Where the heavier nuclei go in HeH₅⁶⁺ as a piece of the square lattice

Sites 1–6 are fixed in the xy plane at (0,0), (0,1), (1,1), (2,1), (2,2) and (3,1), in units of 0.7. Arrangement I has He on 1; II has He on 2; III has He on 3; IV has He on 4; V has He on 5; VI has He on 6. The other sites hold protons. An electron in ℝ³ has H = −½Δ − Σ Zᵢ/rᵢ in atomic units, Zᵢ being the 6 charges and rᵢ its distances to them. How do I, II, III, IV, V and VI rank by the ground energy E, and by E + U with the nuclear repulsion U?

Bounds are rounded outwards (lower ones down, upper ones up). Differences and the percentage come from the printed bounds.

First, each one's point group, its repulsion, and the upper bound from an atomic orbital exp(−Zᵢrᵢ) on the best site:
I (Cs): U = 6/0.7 + 4/√0.98 + 2/1.4 + 3/√2.45 + 2/√3.92 + 1/2.1 + 2/√4.9 is in [18.347090, 18.347091]. Site 1 feels the potential 1/0.7 + 1/0.990 + 1/1.57 + 1/1.98 + 1/2.21 ≈ 4.03, and gives E ≤ −5.76.
II (Cs): U = 7/0.7 + 3/√0.98 + 3/1.4 + 3/√2.45 + 1/√3.92 + 2/2.1 + 1/√4.9 is in [18.999155, 18.999156]. Site 2 feels the potential 2/0.7 + 1/1.4 + 1/1.57 + 1/2.1 ≈ 4.68, and gives E ≤ −6.25.
III (Cs): U = 7/0.7 + 5/√0.98 + 3/1.4 + 2/√2.45 + 1/√3.92 + 1/2.1 + 1/√4.9 is in [19.904393, 19.904394]. Site 3 feels the potential 2/0.7 + 2/0.990 + 1/1.4 ≈ 5.59, and gives E ≤ −7.04.
IV (Cs): U = 8/0.7 + 3/√0.98 + 3/1.4 + 3/√2.45 + 1/√3.92 + 1/2.1 + 1/√4.9 is in [19.951536, 19.951537]. Site 4 feels the potential 3/0.7 + 1/1.4 + 1/1.57 ≈ 5.64, and gives E ≤ −6.99.
V (Cs): U = 6/0.7 + 5/√0.98 + 2/1.4 + 3/√2.45 + 2/√3.92 + 1/2.1 + 1/√4.9 is in [18.905489, 18.905490]. Site 5 feels the potential 1/0.7 + 2/0.990 + 1/1.57 + 1/1.98 ≈ 4.59, and gives E ≤ −6.26.
VI (Cs): U = 6/0.7 + 4/√0.98 + 3/1.4 + 2/√2.45 + 1/√3.92 + 2/2.1 + 2/√4.9 is in [18.393614, 18.393615]. Site 6 feels the potential 1/0.7 + 1/0.990 + 1/1.4 + 1/2.1 + 1/2.21 ≈ 4.08, and gives E ≤ −5.80.

By Lieb's monotonicity theorem, E can't fall if none of the 15 distances shrinks. No matching of equal nuclei does that for any two of I, II, III, IV, V and VI.

Write E = −k²/2. Relative to −½Δ + k²/2, each k/rᵢ has the eigenvalue 1/n on the nth shell of Sturmians (hydrogen orbitals with exponent k) about its site. Raising these to 1/(N+1) past shell N can only strengthen the attraction, and dropping them only weaken it, so finite matrices enclose E (Birman–Schwinger). The table has these enclosures, and how many of the 15 pairs they order.
N | I | II | III | IV | V | VI | by E | by E+U | time
2 | [−7.57, −4.97] | [−7.82, −5.22] | [−8.05, −5.64] | [−8.16, −5.68] | [−7.79, −5.35] | [−7.63, −5.07] | 0 | 0 | 0.2 s
4 | [−6.71, −6.32] | [−7.02, −6.60] | [−7.48, −7.17] | [−7.50, −7.11] | [−7.09, −6.71] | [−6.82, −6.40] | 8 | 8 | 0.2 s
6 | [−6.627, −6.533] | [−6.93, −6.82] | [−7.426, −7.354] | [−7.430, −7.336] | [−7.020, −6.931] | [−6.734, −6.638] | 14 | 13 | 0.5 s
8 | [−6.611, −6.573] | [−6.912, −6.869] | [−7.414, −7.383] | [−7.415, −7.377] | [−7.005, −6.969] | [−6.717, −6.679] | 14 | 15 | 1.7 s
10 | [−6.605, −6.584] | [−6.906, −6.883] | [−7.409, −7.392] | [−7.409, −7.389] | [−6.999, −6.980] | [−6.711, −6.691] | 14 | 15 | 9.5 s

N = 10 leaves open III/IV in E. The ground state is invariant under its point group, and the same shells give a floor ρ under the second invariant level. So an invariant Gaussian trial function with variance σ² has Temple's E ≥ ⟨H⟩ − σ²/(ρ − ⟨H⟩).
III: 492 functions (39 s) give E ≤ ⟨H⟩ ≤ −7.4025676 and σ² ≤ 0.000173; with ρ = −5.28, E(III) ≥ −7.4025676 − 0.000173/2.1225676 ≥ −7.402650.
IV: 492 functions (37 s) give E ≤ ⟨H⟩ ≤ −7.4015423 and σ² ≤ 0.000207; with ρ = −5.25, E(IV) ≥ −7.4015423 − 0.000207/2.1515423 ≥ −7.401639.

With the best bounds above, the differences in E are IV − III in [0.00092, 0.00111], V − IV in [0.402, 0.422], II − V in [0.074, 0.116], VI − II in [0.172, 0.215] and I − VI in [0.086, 0.127]. So III < IV < V < II < VI < I. The widest enclosure is 2.9% of the least difference between III and I, 0.7975676. Despite a smaller U, III binds the electron better than IV and V binds the electron better than II. The differences in E + U are I − VI in [0.039, 0.081], V − I in [0.143, 0.184], II − V in [0.167, 0.210], III − II in [0.385, 0.409] and IV − III in [0.04807, 0.04826]. So VI < I < V < II < III < IV. VI beats I although its nuclei repel more.